Contact forces on a line: energy bounds for AAAABB with masses 1 : 1

Particles on a continuous line, at zero total momentum, have H = Σpᵢ²/2mᵢ − Σgᵢⱼ δ(xᵢ − xⱼ), with ħ = 1, masses m_A = 1 and m_B = 1, and couplings g_AA = 3, g_AB = 4 and g_BB = 0. Like particles are bosons. Bound the bottom E of the spectrum of AAAABB, and test its stability.

Bounds given as decimals are rounded outwards (lower ones down, upper ones up), and decimal values of ε down. Percentages come from the printed numbers.

Pairs. If the kinetic energy is shared out as Σaᵢⱼpᵢⱼ², with pᵢⱼ conjugate to xᵢ − xⱼ, each attractive pair contributes at least −g²/4a. With μ the reduced mass, the naive a = 1/(10μ) drops the pairs' overall motion, and Hall and Post's a = (mᵢ + mⱼ)/(2μΣm) does not. Their optimized version also mixes spectators' momenta into each pᵢⱼ (particles are numbered alphabetically). Percentages are gaps to the best upper bound, relative to its size.
The attractive pairs AA and AB get a = (1/5, 1/5) and E ≥ 6 × (−45/4) + 8 × (−20) = −455/2 (131%), or a = (1/3, 1/3) and E ≥ 6 × (−27/4) + 8 × (−12) = −273/2 (38%). With p₁₂ = (p₁ − p₂)/2 and p₁₅ = (p₁ − p₅)/2 + (6/97)p₆, the shares can be a = (0.30202, 0.39595), rounded down, and E ≥ −125.52 (27%).

Orderings. Cut space into the orderings of the particles, and split each contact's g into shares y and y′ for the two orderings that meet there. In one ordering, give the particles numbers u that step up by y from left to right. Completing the squares |∂ᵢΨ + 2mᵢuᵢΨ|², with Σmu shifted to 0, absorbs those shares and leaves the energy ε = −2[Σmu² − (Σmu)²/Σm], so E ≥ min ε. One choice is y = g/2. Another is Barta's, 2mᵢuᵢ = −∂ᵢ ln ψ for ψ = exp(−Σκᵢⱼ|xᵢ − xⱼ|) with κ = μg, and then ε is ψ's local energy. Mirror images are counted together.
Here κ = 3/2 (AA), 2 (AB) and 0 (BB).
ordering | ε for y = g/2 | 2mu from ψ | its ε
AAAABB | −212/3 | −17/2, −11/2, −5/2, 1/2, 8, 8 | −237/2
AAABAB | −463/4 | −17/2, −11/2, −5/2, 4, 9/2, 8 | −209/2
AAABBA | −797/12 | −17/2, −11/2, −5/2, 4, 4, 17/2 | −213/2
AABAAB | −1385/12 | −17/2, −11/2, 0, 3/2, 9/2, 8 | −189/2
AABABA | −1565/12 | −17/2, −11/2, 0, 3/2, 4, 17/2 | −193/2
AABBAA | −65 | −17/2, −11/2, 0, 0, 11/2, 17/2 | −205/2
ABAAAB | −1301/12 | −17/2, −4, −3/2, 3/2, 9/2, 8 | −177/2
ABAABA | −491/4 | −17/2, −4, −3/2, 3/2, 4, 17/2 | −181/2
BAAAAB | −379/4 | −8, −9/2, −3/2, 3/2, 9/2, 8 | −173/2
Halving is limited by AABABA, where u = (0, 3/2, 7/2, 11/2, 15/2, 19/2) and E ≥ −2[765/4 − (55/2)²/6] = −1565/12 (32%). Barta's choice is limited by AAAABB, and gives E ≥ −237/2 (20%).

Best shares. Maximizing min ε, with y + y′ ≥ g at each contact, is a convex problem, whose solution is rounded here. The last column compares its multipliers with the orderings' probabilities in the best one-term trial state, each rounded so that they add up to 1.
ordering | y | ε | probability
AAAABB | 1.5, 1.5, 1.5, 3.096, 0 | −98.72 | 0.118 / 0.108
AAABAB | 1.5, 1.5, 2.637, 0.904, 1.592 | −98.72 | 0.132 / 0.124
AAABBA | 1.5, 1.5, 2.924, 0, 2.408 | −98.69 | 0.125 / 0.120
AABAAB | 1.5, 2.242, 1.363, 1.5, 1.791 | −98.70 | 0.140 / 0.142
AABABA | 1.5, 2.46, 1.076, 1.318, 2.209 | −98.71 | 0.135 / 0.137
AABBAA | 1.5, 2.682, 0, 2.682, 1.5 | −98.73 | 0.064 / 0.063
ABAAAB | 1.885, 1.758, 1.5, 1.5, 1.947 | −98.72 | 0.144 / 0.153
ABAABA | 2.053, 1.54, 1.5, 1.54, 2.053 | −98.68 | 0.071 / 0.074
BAAAAB | 2.115, 1.5, 1.5, 1.5, 2.115 | −98.72 | 0.071 / 0.079
So E ≥ −98.73, and with six decimals in y, E ≥ −98.71 (0.15%, 0.09 s).

Upper bounds. The state exp(−Σ c × gap between neighbours) is continuous if each rate c depends only on the two groups that the gap separates, and an ordering then has weight Π1/c, as does its mirror image.
Barta's ψ has c = 17/2 (A|AAABB), 8 (B|AAAAB), 14 (AA|AABB), 25/2 (AB|AAAB), 16 (BB|AAAA), 33/2 (AAA|ABB) and 14 (AAB|AAB), and the weighted mean of its ε gives E ≤ −98.20. Rates (8.5, 8.2, 14, 13, 15, 16, 14) give −98.22, and a sum of six such terms gives −98.56 (10 s).

Result. The same method bounds the fragments, whose energies are the break-up thresholds. For the whole cluster, −98.71 ≤ E ≤ −98.56. The thresholds obey E(AAAAB) ≥ −58.23, E(AAABB) ≥ −55.94, E(AAAB) + E(AB) ≥ −34.87 and E(AABB) + E(AA) ≥ −28.86, and the rest are no lower than the last, so AAAABB is stable by at least 40.